Cutting a 12-site piece of the triangular lattice into fragments: lower bounds in the Hubbard model

The sites, with one orbital each, lie on a triangular grid:

   1       2
 3   4   5   6
   7   8   9  10  11
                12

The 20 nearest-neighbour bonds are 3–4–5–6, 7–8–9–10–11–12, 1–3, 1–4, 2–5, 2–6, 3–7, 4–7, 4–8, 5–8, 5–9, 6–9, 6–10 and 10–12. The Hamiltonian is H = −t Σ hᵢⱼ + U Σ nᵢ↑nᵢ↓, where hᵢⱼ = Σσ (c†ᵢσ cⱼσ + h.c.) hops along a bond. Here t = 1 and U = 8, so energies are in units of t.

We bound E₀, the lowest energy of this finite lattice model with 12 electrons, using interacting pieces of at most six sites.

Bounds are rounded outwards (lower ones down, upper ones up, after a tiny safety margin that can shift even round values), unless marked “about”. Gaps and percentages come from the printed numbers.

From above, the best determinant found, which breaks spin symmetry with |n↑ − n↓| up to 0.97, gives −3.503 and a Lanczos vector of spin 0 over 853,776 determinants gives E₀ ≤ −4.765, with a hopping energy of −9.17. For a lower bound, put xᵢ = nᵢ − 1 and qᵢ = xᵢ²/2. Since Σxᵢ = 0, the on-site terms equal 8Σqᵢ, and any multiple μΣxᵢ can be subtracted. If H is cut into pieces, E₀ is at least the sum of their lowest eigenvalues, each taken over all electron numbers N and spins S (Anderson's bound).

Start with the bonds. Each term is shared equally among those of the 20 pieces that contain it. Here μ = 0. Like pieces share a row.

piece | how many | N, S | energy ≥
−h₁₃ + 4q₁ + (8/3)q₃ | 1 | 2, 0 | −0.9368
−h₁₄ + 4q₁ + 1.6q₄ | 2 | 2, 0 | −1.0414
−h₂₆ + 4q₂ + 2q₆ | 3 | 2, 0 | −1.0001
−h₃₄ + (8/3)q₃ + 1.6q₄ | 2 | 2, 0 | −1.2001
−h₃₇ + (8/3)(q₃ + q₇) | 1 | 2, 0 | −1.0704
−h₄₅ + 1.6(q₄ + q₅) | 1 | 2, 0 | −1.3541
−h₄₈ + 1.6q₄ + 2q₈ | 4 | 2, 0 | −1.2932
−h₆₉ + 2(q₆ + q₉) | 4 | 2, 0 | −1.2361
−h₇₈ + (8/3)q₇ + 2q₈ | 1 | 2, 0 | −1.1488
−h₁₁,₁₂ + 4(q₁₁ + q₁₂) | 1 | 2, 0 | −0.8285

So E₀ ≥ −0.9368 − 2×1.0414 − 3×1.0001 − 2×1.2001 − 1.0704 − 1.3541 − 4×1.2932 − 4×1.2361 − 1.1488 − 0.8285 = −22.9391. The pieces' ground states disagree: ⟨q₄⟩ is 0.107 in {1, 4} but 0.157 in {4, 5} (the symmetry-averaged trial state has 0.049). Moving a little of a term to the piece where it contributes the higher energy raises the sum.

The next table tunes the shares, then adds a free-electron piece that spans the whole graph (its minimum is −Σ|one-electron levels|), and then lets overlapping pieces trade terms Sᵢ·Sⱼ, xᵢxⱼ and longer hops that cancel in the sum. Each entry has its own tuned μ. A piece that lies inside a larger one is dropped.

pieces | how many | sites in each | equal | tuned | free piece | trades | gap/hopping energy | seconds
bonds | 20 | 2 | −22.94 | −22.65 | −14.44 | −14.44 | 106% | 3.5
stars (a site and its neighbours) | 6 | 5–6 | −6.40 | −5.45 | −5.45 | −5.30 | 5.8% | 14
connected triples | 36 | 3 | −12.98 | −8.18 | −8.18 | −8.06 | 36% | 15
triangles | 9 | 3 | −9.75 | −8.41 | −8.41 | −8.30 | 39% | 1.3
connected sets of four | 64 | 4 | −12.48 | −6.54 | −6.54 | −6.28 | 17% | 180
fused triangles (joined in pairs where they share a bond) | 8 | 3–4 | −8.37 | −6.98 | −6.98 | −6.81 | 22% | 3.4

For the stars, the three steps remove 58%, 0% and 9% of the equal shares' gap. Without the free piece, the tuned bonds do worse than simply dropping U, which gives about −18.11.

Here is a whole certificate on the stars, with the shares from the column “tuned” rounded. Here μ = 0.51. A piece's slack is its mean in the trial state less its bound.

piece | copies | N, S | energy ≥ | slack
−(h₁₃ + h₁₄ + h₃₄ + h₃₇) − 0.4h₄₅ − 0.89h₄₇ − 0.56h₄₈ − 0.1h₅₈ − 0.54h₇₈ + 8(q₁ + q₃) + 6.8q₄ + 0.13q₅ + 6.84q₇ + 1.02q₈ − 0.51(x₁ + x₃) − 0.25x₄ − 0.14x₅ − 0.38x₇ − 0.12x₈ | 1 | 7, 1/2 | −1.679 | 0.100
−0.74h₂₅ − 0.43h₂₆ − 0.46h₄₅ − 0.12h₄₈ − 0.58h₅₆ − 0.41h₅₈ − 0.44h₅₉ − 0.13h₆₉ − 0.16h₈₉ + 4.61q₂ + 0.84q₄ + 6.52q₅ + 1.42q₆ + 0.98q₈ + 0.92q₉ − 0.42x₂ − 0.14(x₄ + x₅) − 0.38x₆ − 0.24x₈ − 0.28x₉ | 1 | 6, 1 | −0.908 | 0.163
−0.26h₂₅ − 0.57h₂₆ − 0.35h₅₆ − 0.17h₅₉ − 0.39h₆₉ − 0.45h₆,₁₀ − 0.2h₉,₁₀ + 3.39q₂ + 0.31q₅ + 5.13q₆ + 1.12q₉ + 1.37q₁₀ − 0.09(x₂ + x₁₀) − 0.08x₅ − 0.1x₆ − 0.07x₉ | 1 | 5, 1/2 | −0.666 | 0.087
−0.14h₄₅ − 0.11h₄₇ − 0.32h₄₈ − 0.45h₅₈ − 0.2h₅₉ − 0.46h₇₈ − 0.51h₈₉ + 0.36q₄ + 1.03q₅ + 1.16q₇ + 5.39q₈ + 1.15q₉ − 0.12x₄ − 0.14x₅ − 0.13x₇ − 0.16x₈ − 0.15x₉ | 1 | 5, 1/2 | −0.667 | 0.172
−0.07h₅₆ − 0.04h₅₈ − 0.19h₅₉ − 0.35h₆₉ − 0.18h₆,₁₀ − 0.33h₈₉ − 0.43h₉,₁₀ + 0.01q₅ + 0.93q₆ + 0.61q₈ + 4.42q₉ + 1.3q₁₀ − 0.01x₅ − 0.06x₆ + 0.01x₈ − 0.04x₉ − 0.16x₁₀ | 1 | 5, 1/2 | −0.464 | 0.096
−0.13h₆₉ − 0.37(h₆,₁₀ + h₉,₁₀) − (h₁₀,₁₁ + h₁₀,₁₂ + h₁₁,₁₂) + 0.52q₆ + 0.39q₉ + 5.33q₁₀ + 8(q₁₁ + q₁₂) + 0.03(x₆ + x₉) − 0.26x₁₀ − 0.51(x₁₁ + x₁₂) | 1 | 5, 1/2 | −1.078 | 0.080

So E₀ ≥ −1.679 − 0.908 − 0.666 − 0.667 − 0.464 − 1.078 = −5.462. The slacks add up to 0.698, which is this certificate's gap up to rounding, and 25% of that lies in the piece on {4, 5, 7, 8, 9}. The best entry in the table of all the cuts gives −5.30 ≤ E₀ ≤ −4.765.